How small can Am⁵⁷⁺ be?

Am⁵⁷⁺ (strontium-like americium) has 38 electrons and a fixed nucleus, with H = Σᵢ(−½∇ᵢ² − 95/rᵢ) + W (continuum, nonrelativistic, atomic units), where W sums 1/rᵢⱼ over 703 pairs. What do bounds on energies prove about ⟨Σrᵢ⟩, ⟨Σrᵢ²⟩ and ⟨Σ1/rᵢ²⟩ in an exact ground state, of energy E?

Bounds are rounded outwards (lower ones down, upper ones up), as are the two percentages that pin ⟨Σ1/rᵢ²⟩. The gap and percentages come from the printed numbers.

The Hartree–Fock determinant [Kr] 4d² ³F gives E ≤ −25159. So for an observable A and any number t, a lower bound L on H + tA gives, in the ground state, t⟨A⟩ ≥ L − E ≥ L + 25159. Smearing the 38 electrons to Gaussians of width s lowers their repulsion, and their difference from a screening charge (charges q shaped like exp(−r²/a²)) has a positive Coulomb energy. Dropping that square gives Onsager's inequality W ≥ Σᵢu(rᵢ) − D, with u(r) = maxₛ[Σq erf(r/√(a² + s²))/r − 1/(√(2π)s)] and D = ΣΣqq′/√(π(a² + a′²)). That leaves independent electrons, whose lowest levels we add up. At t = 0, (q, a) = (1.6, 0.015), (5.8, 0.042), (17, 0.11), (13.6, 0.26) gives D ≤ 4532.03 (the unrounded sum of self-energies near 68.1, 320, 1048, 284 and cross terms near 235, 276, 94.3, 945, 338, 924). At a few radii, with one term for each Gaussian and the smeared electron's self-energy last, adding the terms as rounded:

r | best s | u(r) | screened charge 95 − ru
0.01 | 0.011 | 88 + 148 + 173 + 59 − 36 = 432 | 90.7
0.02 | 0.014 | 67 + 138 + 171 + 59 − 28 = 407 | 86.9
0.05 | 0.022 | 31.7 + 100.2 + 160.3 + 58.1 − 18.1 = 332.2 | 78.4
0.1 | 0.037 | 16.0 + 57.3 + 132.1 + 55.7 − 10.8 = 250.3 | 70.0
0.2 | 0.068 | 8.0 + 29.0 + 82.6 + 48.1 − 5.9 = 161.8 | 62.6
0.5 | 0.19 | 3.20 + 11.60 + 33.96 + 26.44 − 2.10 = 73.10 | 58.5

Lower bounds on the filled levels of −½∇² − 95/r + u are 1s² −4096.03, 2s² −818.18, 2p⁶ −798.34, 3s² −292.66, 3p⁶ −283.04, 3d¹⁰ −265.01, 4s² −143.43, 4p⁶ −138.94, 4d² −130.87, so E ≥ −20934.36 − 4532.03 ≥ −25467. That gap, 308 or 1.2% of the upper bound's size, gets divided by t, so t can't be small, while a large t distorts the atom.

The virial theorem puts the kinetic energy at T ≤ 25467. Hardy's inequality gives ⟨Σ1/rᵢ²⟩ ≤ 8T ≤ 203736. Filling oscillator shells, 2 × 1.5 + 6 × 2.5 + 12 × 3.5 + 18 × 4.5 = 141, gives ⟨Σrᵢ²⟩ ≥ 141²/2T ≥ 0.39. Filling hydrogenic ones gives ⟨Σ1/rᵢ⟩ ≤ 2√((2/2 + 8/8 + 18/18 + 10/32)T) ≤ 581, so ⟨Σrᵢ⟩ ≥ 38²/581 ≥ 2.48. Adding tA to the one-electron potential, and refitting the screening, gives, around the best t:

A | t | L | ⟨A⟩
Σ1/rᵢ² | −0.015 | −26235 | ≤ 71734
Σ1/rᵢ² | −0.03 | −27121 | ≤ 65400
Σ1/rᵢ² | −0.07 | −30468 | ≤ 75843
Σ1/rᵢ² | 0.02 | −24583 | ≥ 28800
Σ1/rᵢ² | 0.05 | −23474 | ≥ 33700
Σ1/rᵢ² | 0.1 | −22011 | ≥ 31480
Σrᵢ | 200 | −24300 | ≥ 4.29
Σrᵢ | 500 | −22698 | ≥ 4.92
Σrᵢ | 1000 | −20373 | ≥ 4.78
Σrᵢ² | 500 | −24815 | ≥ 0.68
Σrᵢ² | 1000 | −24303 | ≥ 0.85
Σrᵢ² | 2000 | −23505 | ≥ 0.82

With the term 1000r², (q, a) = (1.6, 0.015), (5.7, 0.042), (19.6, 0.12), (11.1, 0.18) gives D ≤ 5073.80 and, per electron, the lower bounds 1s² −4077.61, 2s² −794.50, 2p⁶ −776.02, 3s² −250.96, 3p⁶ −243.48, 3d¹⁰ −230.33, 4f¹⁰ −56.21, so H + tA ≥ −19228.54 − 5073.80 ≥ −24303. Hence ⟨Σrᵢ²⟩ ≥ (−24303 + 25159)/1000 ≥ 0.85. Compared with t = 0, this filling has 10 more in 4f, with 2 fewer in 4s, 6 fewer in 4p and 2 fewer in 4d.

With the term 500r, (q, a) = (1.5, 0.015), (5.3, 0.04), (16.9, 0.11), (14.2, 0.17) gives D ≤ 5144.59 and, per electron, the lower bounds 1s² −4066.00, 2s² −763.38, 2p⁶ −748.44, 3s² −199.99, 3p⁶ −194.16, 3d¹⁰ −184.41, 4f¹⁰ 0.51, so H + tA ≥ −17553.34 − 5144.59 ≥ −22698. Hence ⟨Σrᵢ⟩ ≥ (−22698 + 25159)/500 ≥ 4.92.

The term −0.03/r² lowers the effective l of s states to √(¼ − 0.06) − ½ = −0.064. Then (q, a) = (1.7, 0.014), (5.8, 0.041), (17.2, 0.11), (13.3, 0.26) gives D ≤ 4610.30 and, per electron, the lower bounds 1s² −4719.91, 2s² −884.03, 2p⁶ −815.50, 3s² −308.34, 3p⁶ −287.00, 3d¹⁰ −266.79, 4s² −148.88, 4p⁶ −140.36, 4d² −131.53, so H + tA ≥ −22510.44 − 4610.30 ≥ −27121. Hence ⟨Σ1/rᵢ²⟩ ≤ (−27121 + 25159)/(−0.03) ≤ 65400.

For comparison, per electron in the determinant's (not canonical) orbitals:

subshell | ⟨1/r²⟩ | ⟨r⟩ | ⟨r²⟩
1s | 17873 | 0.0159 | 0.000338
2s | 2037 | 0.0664 | 0.00516
2p | 681 | 0.0560 | 0.00379
3s | 499 | 0.162 | 0.0299
3p | 167 | 0.153 | 0.0271
3d | 97.0 | 0.133 | 0.0204
4s | 172 | 0.314 | 0.111
4p | 57.2 | 0.310 | 0.108
4d | 33.2 | 0.296 | 0.0997
sum over all 38 | 47630 | 6.15 | 1.53

So ⟨Σ1/rᵢ²⟩, of which 1s supplies 75%, is pinned between 70% and 138% of the determinant's value. The bound on ⟨Σrᵢ⟩ reaches 80% (from T alone, 40%), and that on ⟨Σrᵢ²⟩, of which 4p supplies 42%, reaches 56% (from T alone, 25%). Neither gets an upper bound, since for t < 0 the energy is unbounded below.